Error bounds on the electric field gradient at O in OBBO

OBBO is linear, in the order O–B–B–O along z. It has O–B = 1.20 Å and B–B = 1.65 Å. Ĥ is the Coulomb Hamiltonian of 10 electrons (16 more are frozen) in 10 orbitals: 5σg² 1πu⁴ 1πg⁴ of Hartree–Fock (RHF) in cc-pVDZ, and the lowest 5 of the 7 virtual combinations closest to the STO-3G space. Its rounded integrals define a finite-basis problem, not the continuum one. Energies are in mEh, with totals counted from E(RHF) = −199.201 Eh. The Fock levels are 5σg −639 (70% on O), 1πu −558 (70% on O), 1πg −537 (78% on O), 2πu 157 (70% on B), 5σu 351 (89% on B) and 2πg 389 (79% on B). Percentages are uncertified weights of orbitals on sets of like atoms and, below, of vectors in excitations i → a of the RHF determinant (only the largest are listed).

ψ is the lowest of 2584 ¹Ag states (in D₂h), and A is the electric field gradient at O, Σq(3z² − r²)/r⁵ over all other charges q, about that nucleus, averaged over the 2 such atoms (in a.u.). Operators are projected on these states. Enclose ⟨A⟩ in ψ from the means E, a and standard deviations σ, Δ of Ĥ, A in trial states φ: the normalized Møller–Plesset wavefunctions through a given order. A sharp floor under the second level may be used. Bounds are rounded outwards. Widths are taken from the printed bounds; other table entries, intermediate steps and diagnostics use unrounded values.

As an exception, ratios quoted in the text come from the printed numbers. Bounds on sin θ and the margin after ± are rounded up, and the worst-case cos θ down.

The one-electron matrix of A has the rounded eigenvalues −1.18, −0.44, −0.04 (×2), −0.03 (×2), 1.03 (×2), 1.04 (×2), and the nuclei and frozen electrons add −3.15. Filling the unrounded ones from either end with 5 pairs gives A₋ = −6.7 ≤ A ≤ A₊ = 5.1. Shell by shell, RHF gives −3.150 (nuclei and frozen electrons) − 2×1.177 (5σg) + 4×0.580 (1πu) + 4×0.649 (1πg) ≈ −0.59. The determinant's Δ² = 4×0.532² (1πu → 2πu) + 4×0.510² (1πg → 2πg) ≈ 1.47², and its σ² = 386² is 45% 1πu 1πg → 2πu 2πg, 17% 1πu² → 2πu² and 14% 1πg² → 2πu². The second ¹Ag level (75% 1πu → 2πu), rounded down, is β = 245. A verified Cholesky factorization of Ĥ − β plus a rank-one term proves that only ψ lies below it (this step needs the whole matrix, and is not timed below).

Write ψ = φ cos θ + χ sin θ, with χ ⊥ φ. Any admixture of levels above β adds to the spread of φ's energy, so (Temple, Eckart) tan θ ≤ σ/(β − E), which for order 1 is 185.1/(245 + 96.5): at worst, sin θ = 0.477 and cos θ = 0.8789. If B ⪰ 0 has mean b in φ, Cauchy–Schwarz gives ⟨B⟩ ≥ ⟨ψ|B|φ⟩²/b ≥ (b cos θ − Δ sin θ)²/b for a positive bracket (Weinhold). Here a = −0.61 and Δ = 1.199. For B = A + 6.7 the bracket is 6.09×0.8789 − 1.199×0.477 = 4.78, so ⟨A⟩ ≥ −6.7 + 4.78²/6.09 ≈ −3.0. For B = 5.1 − A the bracket is 5.71×0.8789 − 1.199×0.477 = 4.45, so ⟨A⟩ ≤ 5.1 − 4.45²/5.71 ≈ 1.7. Without Δ, the bound a ± (A₊ − A₋) sin θ = −0.61 ± 5.63 is 2.4 times as wide.

The same steps for each trial state, with the milliseconds taken to find it, give:
φ | dimension | ms | E | σ | a | Δ | sin θ ≤ | lower | upper
RHF | 1 | <0.1 | 0.0 | 386 | −0.59 | 1.47 | 0.845 | −6.1 | 4.6
order 1 | 62 | 10 | −96.5 | 185 | −0.61 | 1.20 | 0.477 | −3.0 | 1.7
order 2 | 900 | 22 | −111.4 | 87.6 | −0.76 | 1.17 | 0.239 | −1.7 | 0.2
order 3 | 2302 | 32 | −113.9 | 49.9 | −0.73 | 1.13 | 0.138 | −1.16 | −0.31
order 4 | 2579 | 39 | −114.4 | 28.1 | −0.75 | 1.14 | 0.0779 | −0.97 | −0.53
order 6 | 2584 | 58 | −114.6 | 11.4 | −0.74 | 1.14 | 0.0318 | −0.83 | −0.66
order 8 | 2584 | 80 | −114.6 | 9.23 | −0.74 | 1.13 | 0.0257 | −0.81 | −0.67

The RHF value, −0.587, is first excluded by order 6, and order 8 proves that correlation in this space lowers ⟨A⟩ by 0.08 to 0.23 a.u. ⟨A⟩ is negative, as order 3 is the first to prove. The width at order 8 is 91% of 0.154, the distance from RHF's −0.587 to the uncertified true −0.741.

Diagonalization (uncertified) gives E₀ = −114.63 and ⟨A⟩ = −0.741, and locates the slack. For some of the trial states, the table compares the bound on sin θ that an exact E₀ would allow with the true value, and then shows what the error χ is made of and how much it changes ⟨A⟩:
φ | E − E₀ | Eckart's √((E − E₀)/(β − E₀)) | true sin θ | χ | unsigned cosine of χ and (A − a)φ | linear term, sin 2θ ⟨χ, Aφ⟩ | ⟨A⟩ − a
order 1 | 18 | 0.23 | 0.12 | 38% singles | 0.50 | −0.14 | −0.13
order 2 | 3.2 | 0.095 | 0.044 | 54% doubles | 0.17 | 0.018 | 0.017
order 3 | 0.77 | 0.047 | 0.018 | 35% quadruples | 0.17 | −0.0072 | −0.0074
order 4 | 0.20 | 0.024 | 0.0089 | 30% singles | 0.45 | 0.0091 | 0.0089
order 6 | 0.025 | 0.0085 | 0.0025 | 27% triples | 0.32 | 0.0018 | 0.0018

At order 2, the bound on sin θ is 5.4 times the truth: it allows for an error only 360 above E₀, while the root-mean-square excitation is 1980. For order 2, (A − a)φ is 87% singles and χ mainly doubles, and taking the two as parallel overstates the linear term 5.9-fold.

With order 8's sin θ ≤ 0.0257, other observables are bounded too:
observable | range | RHF | a | Δ | lower | upper
number of promoted electrons, the total occupation of the orbitals that RHF leaves empty | [0, 10] | 0 | 0.188 | 0.603 | 0.158 | 0.226
quadrupole moment Θ_zz, ½Σq(3z² − r²) over all charges q, about the centre of nuclear charge (in ea₀²) | [−37, 83] | −11.7 | −9.3 | 11.7 | −10.0 | −8.6

Varying O–B, with new orbitals, order 8 gives:
O–B | β − E | σ | sin θ ≤ | range | a | Δ | lower | upper
1.00 Å | 512 | 1.01 | 0.00197 | [−7, 3.8] | −1.314 | 1.35 | −1.320 | −1.308
1.20 Å | 360 | 9.23 | 0.0257 | [−6.7, 5.1] | −0.74 | 1.13 | −0.81 | −0.67
1.40 Å | 245 | 132 | 0.476 | [−6.3, 5.3] | 0.04 | 0.976 | −2.2 | 2.1
1.60 Å | −441 | 1590 | no bound | – | – | – | – | –
1.90 Å | −3511 | 2110 | no bound | – | – | – | – | –